Ground-state conditions that use the Hamiltonian: one Al=S bond and one lone pair of the molecule [AlH]=[S]

The molecule AlHS (SMILES [AlH]=[S]). Bond lengths in Å: Al–S 2.05. We keep 6 electrons in 5 localized RHF/def2-SVP orbitals, and freeze the other 24. Filled in the mean field: 1 = σ(Al–S), 2 = sp(S), 3 = π(Al–S). Empty: 4 = π*(Al–S), 5 = σ*(Al–S).

H = Σ h_pq E_pq + ½ Σ (pq|rs)(E_pq E_rs − δ_qr E_ps), where E_pq = a_p†a_q + b_p†b_q, and a and b annihilate up and down electrons. Our bounds are for this finite model, defined by these rounded integrals, with h_pq = h_qp, (pq|rs) = (qp|rs) = (rs|pq) and all others zero. All energies are in millihartree.
h11 = −2629, h22 = −2614, h33 = −2233, h44 = −1431, h55 = −1724, h12 = −282, h15 = 343, h25 = 73, h34 = 302
(11|11) = 539, (11|22) = 347, (11|33) = 396, (11|44) = 295, (11|55) = 415, (22|22) = 554, (22|33) = 404, (22|44) = 237, (22|55) = 333, (33|33) = 407, (33|44) = 263, (33|55) = 341, (44|44) = 295, (44|55) = 277, (55|55) = 357
(12|12) = 13, (13|13) = 51, (14|14) = 13, (15|15) = 79, (23|23) = 60, (24|24) = 21, (25|25) = 33, (34|34) = 49, (35|35) = 19, (45|45) = 25
(11|12) = 25, (11|15) = −59, (11|25) = −52, (11|34) = −31, (22|12) = 13, (22|15) = −88, (22|25) = 36, (22|34) = −100, (33|12) = 28, (33|15) = −64, (33|25) = −18, (33|34) = −69, (44|12) = 1, (44|15) = 14, (44|25) = −25, (44|34) = 15, (55|12) = 15, (55|15) = −39, (55|25) = −30, (55|34) = −25
(12|15) = −22, (12|25) = −12, (12|34) = −13, (13|14) = 4, (13|23) = 30, (13|24) = −20, (13|35) = −7, (13|45) = 27, (14|23) = −7, (14|24) = −1, (14|35) = 13, (14|45) = 12, (15|25) = −1, (15|34) = 46, (23|24) = −34, (23|35) = −9, (23|45) = 8, (24|35) = 1, (24|45) = −11, (25|34) = −9, (35|45) = 4

We want to raise a lower bound on the energy E of the lowest singlet by using that it is an eigenstate, and not just any state. The variational 2-RDM (two-electron reduced density matrix) lower bound, or bootstrap, is a semidefinite program. Its unknowns are the one- and two-body moments (expectation values), and it minimizes ⟨H⟩ under conditions that the true state meets. The moments that it finds, the minimizer, need not be those of any state. They can be taken real, and averaged over spin rotations and the changes of orbitals' signs that leave H unchanged. They obey the sum rules ⟨N⟩ = 6, ⟨E_pq N⟩ = 6⟨E_pq⟩ and ⟨S²⟩ = 0, with ⟨b_p†a_q S₊⟩ = 0 since S₊ = Σ a_p†b_p annihilates a singlet. The usual conditions are ⟨O†O⟩ ≥ 0 for every O that removes two electrons (the P condition), adds two (Q) or moves one (G), and each splits into a singlet and a triplet block by the spin of O. We first tried the removal, attachment and spin-flip conditions below on top of P, Q and G, with thresholds just under the exact ones, but together they closed under 1% of the gap. So, to give them more to do, we start with P and Q alone. At each step we try further conditions, going on to larger ones, up to a limit, if none gains much. We shortlist them by their results, and from that list keep the cheapest that gains at least three quarters as much as the best.

For orbital 1, say, n1 = E11, m1 = 2 − n1, S1 is its spin, and z1, s1 and d1 project on zero, single and double occupation. A configuration lists the number of electrons in each orbital. The upper bound comes from a trial state, here the lowest singlet eigenvector, at −9130.730. Its main configurations, with their weights rounded down, are 22200 97.2%, 22020 0.82%, 12111 0.82%, 22110 0.43%, 02202 0.31%, 21111 0.12%. Numbers are computed in floating point unless they are called proved. Proved bounds are rounded outwards. Unproved energies and gains can be off by 1 in their last digit, as we round them so that they add up. Working uses the printed numbers, an expectation value given without working uses the unrounded moments, and a 0 may be a small number rounded.

If O takes the state into sectors whose energies are all at least E + Δ, then ⟨O†[H, O]⟩ ≥ Δ⟨O†O⟩. With O a combination of single annihilators (removal) or creators (attachment), this is a matrix condition on the two-body moments, as in the extended Koopmans theorem. For spin flips, O is a combination of the a_p†b_q, and we add the same inequality for O†, which cancels the three-body terms.

We need proved thresholds Δ. The trial state proves E ≤ −9130.729, and P, Q and G prove these bounds on the neighbouring sectors, all rounded outwards.
Removing an electron gives a doublet, at least −8804.937. So removal energies are at least −8804.937 − (−9130.729) ≥ 325.
Adding an electron gives a doublet, at least −9049.694. So attachment energies are at least −9049.694 − (−9130.729) ≥ 81.
Flipping a spin gives a triplet, at least −8985.404. So spin-flip energies are at least −8985.404 − (−9130.729) ≥ 145.

Step 1. P and Q give −9167.692, which leaves a gap of 36.962. We show a few of the moments, rounded, in units of 10⁻³. We mostly pick ones that differ a lot from the trial state's, or that a test below depends on.
moment | meaning | trial state | minimizer
n4 | electrons in π*(Al–S) | 32 | 96
m3n4 | holes in π(Al–S) times electrons in π*(Al–S) | 48 | 153
n4n5 | electrons in π*(Al–S) times electrons in σ*(Al–S) | 10 | 141
E43² | a pair from π(Al–S) to π*(Al–S) | −180 | −321
E51² | a pair from σ(Al–S) to σ*(Al–S) | −111 | −315
E54² | a pair from π*(Al–S) to σ*(Al–S) | 6 | 13
E51E43 | electrons from σ(Al–S) to σ*(Al–S) and from π(Al–S) to π*(Al–S) | −164 | −687
Against the trial state, the minimizer changes the terms of H that move no electrons by +55.40. Among the others, it saves most on moving two electrons from σ(Al–S) and π(Al–S) to π*(Al–S) and σ*(Al–S) (−40.05), then a pair from σ(Al–S) to σ*(Al–S) (−16.09).
With K = n4 + n5 electrons excited, ⟨K(K − 1)⟩/⟨K⟩ would be 1 for double excitations alone. It is 0.94 in the trial state and 2.45 in the minimizer, whose excitations come in larger bunches.

The largest Δ at which each condition holds in the trial state is 333 for removal, 84 for attachment and 149 for spin flips, and in the minimizer 330, 102 and 26. That leaves out the eigenvectors of the right-hand side's matrix with eigenvalues under 0.0001.

At each step we search separately for broken removal, attachment and spin-flip inequalities, and reserve up to two numbered tests for them in this step, and up to one in each later step, even if other kinds of test promise more. To find the other numbered tests, we scan thousands of simple inequalities at the minimizer, and pick a few that it breaks, favouring short ones with a large estimated gain. For contrast, we sometimes add one that it meets.

(1) This tests the energy of flipping a spin in π(Al–S) and π*(Al–S), with O = −a3†b3 + a3†b4 + a4†b3. We write out the commutator's largest terms, with the moments as plain numbers, and add the others last.
⟨[O†, [H, O]]⟩ = ⟨396 + 268 E43 + 92 E43² − (170/3) E41E53 − 181 n4 − 123 m3 − (40/3) E51E43 + …⟩ = 396 + 268(0.2147) + 92(−0.3214) − (170/3)(0.3305) − 181(0.0963) − 123(0.0949) − (40/3)(−0.6868) + (−4.55) ≈ 380.75
⟨O†O + OO†⟩ = ⟨2 − n4 − 2 z3 + m3n4 + (4/3) S3·S4 + 2 E43 − 4 E43m3 − 2 E43²⟩ = 3.2165
With Δ = 145, ⟨[O†, [H, O]]⟩ − Δ⟨O†O + OO†⟩ = 380.75 − 145(3.2165) ≈ −85.64, which is impossible. The trial state gives 19.49. Mixing in 85.64/105.13 ≈ 81% of the trial state would repair it, so alone it can close at most that much of the gap.

(2) An orbital that is empty or doubly occupied acts as a spin ½ (Anderson's pseudospin), which adding a pair flips. W = ¼[(n4 − 1)(n5 − 1) + (E45² + E54²)] is a product of the pseudospins of π*(Al–S) and σ*(Al–S). It is ¼ or −¾ if neither is singly occupied, and otherwise 0. So W ≤ ¼(1 − s4).
⟨¼(1 − s4) − W⟩ = ⟨¼ n5 + ½ d4 − ¼ n4n5 − ½ E54²⟩ = ¼(70) + ½(29) − ¼(141) − ½(13) = −9.75, which is impossible. The trial state gives 3.5.

Erdahl's T1 condition is ⟨O†O + OO†⟩ ≥ 0 for any sum O of products of three annihilators. The three-body terms cancel. Braces limit O to some orbitals. Three sets in braces give the orbitals for each of O's three factors. We can ask that a few orbitals have a positive reduced density matrix, with only the electron numbers and spins that the other orbitals can complete. Its higher moments are new unknowns, shared with any other condition on those orbitals.
A condition's cost is its number of Lagrange multipliers: one for an equation or inequality, and r(r + 1)/2 for each spin block with r rows, which makes 1000 for P, Q and G. Its least eigenvalue is that of its matrix at the current minimizer, in the moments' units, with a row for each distinct product of operators. Its gain is the rise in the bound when we add it and solve again. A density matrix has a row for each allowed state. Higher moments are chosen to make the least eigenvalue as large as possible, even where kept conditions share them.
To search for good orbitals for a type of condition, we estimate the gains of many choices, solve with up to three of the most promising, and list the best. Other candidates may just take the orbitals of a numbered test. In all we solve with 14 conditions, and list 10.
condition | cost | least eigenvalue | gain
(1) alone | 1 | – | 5.240
attachment energies ≥ 81 | 15 | – | 0.000
removal energies ≥ 325 | 15 | – | 0.000
density matrix of {4,5} | 15 | −5.0 | 0.796
(2) for every choice of orbitals | 20 | – | 0.359
T1 on {3,4,5} | 37 | −32 | 10.220
T1 on {1}{1,3,4}{3,4,5} | 72 | −52 | 18.343
triplet G | 325 | −8.9 | 0.736
singlet G | 325 | −219 | 35.677
spin-flip energies ≥ 145 | 325 | – | 7.852
We keep singlet G, and the gap falls to 1.285.

Step 2. The unit is now 10⁻⁴.
moment | meaning | trial state | minimizer
z1 | σ(Al–S) empty | 33 | 45
n4n5 | electrons in π*(Al–S) times electrons in σ*(Al–S) | 104 | 178
S1·S3 | spin correlation of σ(Al–S) and π(Al–S) | −32 | −40
S3·S5 | spin correlation of π(Al–S) and σ*(Al–S) | 21 | 36
E51² | a pair from σ(Al–S) to σ*(Al–S) | −1114 | −1334
⟨K(K − 1)⟩/⟨K⟩ is 1.27, against 0.94 in the trial state.

(3) The spin of σ(Al–S) can't pair fully with π(Al–S) and σ*(Al–S) at once. They have spin j ≤ 1, and its product with a spin ½ is at least −(j + 1)/2. So S1·(S3 + S5) ≥ −s1.
⟨s1 + S1·S3 + S1·S5⟩ = 75 + (−40) + (−45) = −10, which is impossible. The trial state gives 6.2. So alone it can close at most 10/16.2 ≈ 62% of the gap.

(4) W = S1·S5 − 3 S3·S5 vanishes unless σ*(Al–S) has an unpaired electron. If only orbital 1 has one too, W ≥ −¾, and if only 3 has, W ≥ −¾. If both have, W is −½ in the quartet and ½ ± ½√13 in the doublets. So, rounding down, W ≥ −(11/8) s5.
⟨(11/8) s5 + S1·S5 − 3 S3·S5⟩ = (11/8)(78) + (−45) − 3(36) ≈ −46, which is impossible. The trial state gives 20.3. So alone it can close at most 46/66.3 ≈ 69% of the gap.

The stability condition is ⟨[O†, [H, O]]⟩ ≥ 0 for every combination O of the E_pq, which keeps N and S and so can't lower the energy.
We solve with 13 conditions, and list 10.
condition | cost | least eigenvalue | gain
(3) alone | 1 | – | 0.056
(4) alone | 1 | – | 0.117
T1 on {4}{5}{3,4} | 7 | −16 | 0.138
attachment energies ≥ 81 | 15 | – | 0.000
removal energies ≥ 325 | 15 | – | 0.000
(3) for every choice of orbitals | 30 | – | 0.060
T1 on {3,4,5} | 37 | −17 | 0.149
stability condition | 325 | – | 0.000
triplet G | 325 | −34 | 0.634
spin-flip energies ≥ 145 | 325 | – | 0.000
The last addition has cut the gain of spin-flip energies ≥ 145 from 7.852 to 0.000. We keep triplet G, and the gap falls to 0.651.

Step 3. The unit is now 10⁻⁵.
moment | meaning | trial state | minimizer
n4 | electrons in π*(Al–S) | 3217 | 3440
m3n4 | holes in π(Al–S) times electrons in π*(Al–S) | 4831 | 5219
n4n5 | electrons in π*(Al–S) times electrons in σ*(Al–S) | 1042 | 1322
E51² | a pair from σ(Al–S) to σ*(Al–S) | −11136 | −11568
E41E53 | electrons from σ(Al–S) to π*(Al–S) and from π(Al–S) to σ*(Al–S) | 2092 | 1589

(5) The spin of σ*(Al–S) can couple to sp(S) only while that holds one electron, and S2·S5 is −¾ in a singlet and ¼ in a triplet. So S2·S5 ≥ −¾ s2.
⟨¾ s2 + S2·S5⟩ = ¾(160) + (−106) = 14, so it holds. The trial state gives 37.

T2 is like T1, but for products of a creator followed by two annihilators. T2′ extends T2 by letting each of its two squares add its own single annihilators, on any of the same orbitals, to O.
We solve with 15 conditions, and list 9.
condition | cost | least eigenvalue | gain
removal energies ≥ 325 | 15 | – | 0.000
attachment energies ≥ 81 | 15 | – | 0.000
T1 on {1,2,3} | 37 | 97264 | 0.000
T1 on {3,4,5} | 37 | 4.4 | 0.000
T2′ on {3,4,5}†{3}{4,5} | 192 | −14 | 0.005
T1 on {1,3,4,5} | 220 | −64 | 0.109
density matrices of {1,2,3}, {1,2,4} and {1,2,5} | 273 | −4.1 | 0.164
spin-flip energies ≥ 145 | 325 | – | 0.000
T2 on {1,2,4,5}†{3,4}{3,5} | 484 | −50 | 0.091
We keep the density matrices of {1,2,3}, {1,2,4} and {1,2,5}, and the gap falls to 0.487.

Step 4. The unit is now 10⁻⁴.
moment | meaning | trial state | minimizer
n4 | electrons in π*(Al–S) | 322 | 341
m3n4 | holes in π(Al–S) times electrons in π*(Al–S) | 483 | 518
n4n5 | electrons in π*(Al–S) times electrons in σ*(Al–S) | 104 | 130
E43 | an electron from π(Al–S) to π*(Al–S) | 815 | 836
E41E53 | electrons from σ(Al–S) to π*(Al–S) and from π(Al–S) to σ*(Al–S) | 209 | 140
Against the trial state, the minimizer changes the terms of H that move no electrons by +1.38. Among the others, it saves most on moving two electrons from σ(Al–S) and π(Al–S) to π*(Al–S) and σ*(Al–S) (−0.78), then an electron from π(Al–S) to π*(Al–S) (−0.34), then an electron from σ(Al–S) to sp(S) (−0.24).

(6) X = n4 − m3, the electrons in π(Al–S) and π*(Al–S) less 2, takes integer values, so X² ≥ X.
⟨X⟩ = ⟨n4 − m3⟩ = 341 − 332 = 9
⟨X²⟩ = ⟨m3 + n4 + 2 z3 + 2 d4 − 2 m3n4⟩ = 332 + 341 + 2(96) + 2(100) − 2(518) = 29
⟨½X(X − 1)⟩ = ½(29) − ½(9) = 10, so it holds. The trial state gives 19.6.

We solve with 7 conditions, and list 5.
condition | cost | least eigenvalue | gain
removal energies ≥ 325 | 15 | – | 0.000
attachment energies ≥ 81 | 15 | – | 0.000
T1 on {3,4,5} | 37 | −2.8 | 0.033
spin-flip energies ≥ 145 | 325 | – | 0.000
T1 on {1,4}{1,4,5}{2,3,4,5} | 328 | −10 | 0.201
The last addition has raised the gain of T1 on {3,4,5} from 0.000 to 0.033. We keep T1 on {1,4}{1,4,5}{2,3,4,5}, and the gap falls to 0.286.

Step 5.
moment | meaning | trial state | minimizer
m3 | holes in π(Al–S) | 320 | 330
n4 | electrons in π*(Al–S) | 322 | 335
m3n4 | holes in π(Al–S) times electrons in π*(Al–S) | 483 | 506
E43² | a pair from π(Al–S) to π*(Al–S) | −1800 | −1851
E51E43 | electrons from σ(Al–S) to σ*(Al–S) and from π(Al–S) to π*(Al–S) | −1640 | −1668

Doublet or quartet limits O to that spin.
We solve with 10 conditions, and list 7.
condition | cost | least eigenvalue | gain
attachment energies ≥ 81 | 15 | – | 0.000
removal energies ≥ 325 | 15 | – | 0.000
T1 on {1,2,3,5} | 220 | −0.73 | 0.006
quartet T2 on {1,2,4,5}†{1,4,5}{3,4,5} | 300 | −2.1 | 0.070
spin-flip energies ≥ 145 | 325 | – | 0.000
T1 on {1,4}{2,3,4}{1,2,3,5} | 480 | −2.4 | 0.060
all of T1 | 875 | −4.0 | 0.124
We keep all of T1, and the gap falls to 0.162.

How much does the threshold matter? The least spin-flip energy, from the sectors' lowest eigenvalues, is 148.5. We impose the spin-flip condition with several thresholds, valid or not.
Δ | bound at the start | with our other additions
45 | −9167.674 | −9130.892
145 | −9159.840 | −9130.892
153 | −9157.328 | −9130.849
168 | −9152.687 | −9127.552
248 | over 100 above the trial state | over 100 above the trial state
From Δ = 168 on, a result lies above the trial state's −9130.730. So a threshold that is only guessed can give a false bound.

Our five additions cost 2126. Leaving out each addition in turn would lose 5.799, 0.011, 0.067, 0.000 and 0.124. So T1 on {1,4}{1,4,5}{2,3,4,5} could now be dropped. For comparison, P, Q and G leave 0.651 alone, or 0.009 with all of T2′.

For the conditions that we kept, the Lagrange multipliers write H as a constant plus terms with nonnegative expectation values (a sum-of-squares certificate, too long to print). Rounding them and the trial state, checking in exact arithmetic and rounding the result outwards proves −9130.892 ≤ E ≤ −9130.729.
Evaluating the certificate in the trial state shows where the remaining gap is, rounded so as to add up: 0.008 in Q, 0.119 in singlet G, 0.013 in triplet G, 0.006 in the density matrices of {1,2,3}, {1,2,4} and {1,2,5} and 0.016 in all of T1. The other conditions have under 0.001 each.